Frustrating spins 1/2 on an 11-site fragment of the simple cubic lattice

All 11 sites have spin s = 1/2. H = Σ J Sᵢ·Sⱼ over 16 bonds:
J = 2 on 2–5, 2–8, 4–5, 5–6, 7–8, 8–9
J = −1 on 1–2, 2–3, 4–10, 6–11, 7–10, 9–11
J = x on 1–4, 1–7, 3–6, 3–9
As x rises from 0, bound the first point x* at which the ground state's total spin changes.

Bounds are rounded outwards (lower ones down, upper ones up), and the intercepts and slopes of the states' lines are rounded up. Percentages come from the printed bounds.

Write H = A + xB. For x ≤ 0, Lieb–Mattis applies to the sublattices {1,2,3,4,6,7,9,10,11} and {5,8}, of spins 9×1/2 = 9/2 and 2×1/2 = 1, so S = 7/2. Let E be the lowest energy with S = 7/2, and F that of the other 5 sectors. Certified diagonalization (<0.1 s) gives, at x = 0:
S | multiplets | energy ≥ | slope ⟨B⟩ ≤
1/2 | 132 | −4.954 | −1.158
3/2 | 165 | −5.528 | −0.955
5/2 | 110 | −5.861 | −0.154
7/2 | 44 | −6.173 | 0.868
9/2 | 10 | −2.702 | 0.969
11/2 | 1 | 1.499 | 1.001

Split B into solvable pieces, with S(…) summing spins:
  S₁·S(4,7) ≥ −(1/2)×(1 + 1) = −1; likewise S₃·S(6,9)
So B ≥ −2×1 = −2. By Weyl, F ≥ −5.861 − 2x while E's state at x = 0 gives E ≤ −6.172 + 0.868x, so x* ≥ 0.311/2.868 ≥ 0.108.

E and F are concave, so they lie above their chords and below their states' lines ⟨A⟩ + x⟨B⟩. The spin holds while one of E's lines is under F's chords, and has changed once one of F's lines is under E's chords. A coarse scan first finds the spin changed at x = 0.5, so start there.
x = 0.5: E ≥ −5.749 with line −6.16 + 0.825x, and F ≥ −6.152 (S = 3/2) with line −5.419 − 1.464x.
  −6.172 + 0.868x minus F's chord is −0.311 at 0 and 0.414 at 0.5, so x* ≥ 0.5×0.311/0.725 ≥ 0.214.
  S = 5/2's line from x = 0, −5.86 − 0.154x, minus E's chord is 0.313 at 0 and −0.188 at 0.5, so x* ≤ 0.5×0.313/0.501 ≤ 0.313.
x = 0.25: E ≥ −5.958 with line −6.17 + 0.849x, and F ≥ −5.923 (S = 5/2) with line −5.839 − 0.329x.
  [0, 0.25] is safe: at worst, at 0.25, −5.957 < −5.923.
  −6.17 + 0.849x minus F's chord is −0.03475 at 0.25 and 0.4065 at 0.5, so x* ≥ 0.25 + 0.25×0.03475/0.44125 ≥ 0.269.
  −5.839 − 0.329x minus E's chord is 0.03675 at 0.25 and −0.2545 at 0.5, so x* ≤ 0.25 + 0.25×0.03675/0.29125 ≤ 0.282.
x = 0.29: E ≥ −5.924 with line −6.1691 + 0.8453x, and F ≥ −5.9359 (S = 5/2) with line −5.8336 − 0.3525x.
  −6.1691 + 0.8453x minus F's chord is −0.034775 at 0.25 and 0.011937 at 0.29, so x* ≥ 0.25 + 0.04×0.034775/0.046712 ≥ 0.2797.
  −5.8336 − 0.3525x minus E's chord is 0.036275 at 0.25 and −0.011825 at 0.29, so x* ≤ 0.25 + 0.04×0.036275/0.0481 ≤ 0.2802.

So 0.2797 ≤ x* ≤ 0.2802. The width is 0.18% of the lower end, and Weyl's bound reached 39% of that end. To first order in x, S = 5/2 would cross at (−5.861 + 6.173)/(0.868 + 0.154) ≈ 0.305. Classical spins start to cant near 0.286. Further diagonalization finds a ground state with S = 5/2 at x = 0.281; S = 3/2 at x = 0.5, 1, 1.5, 2, 3, 5 and 10.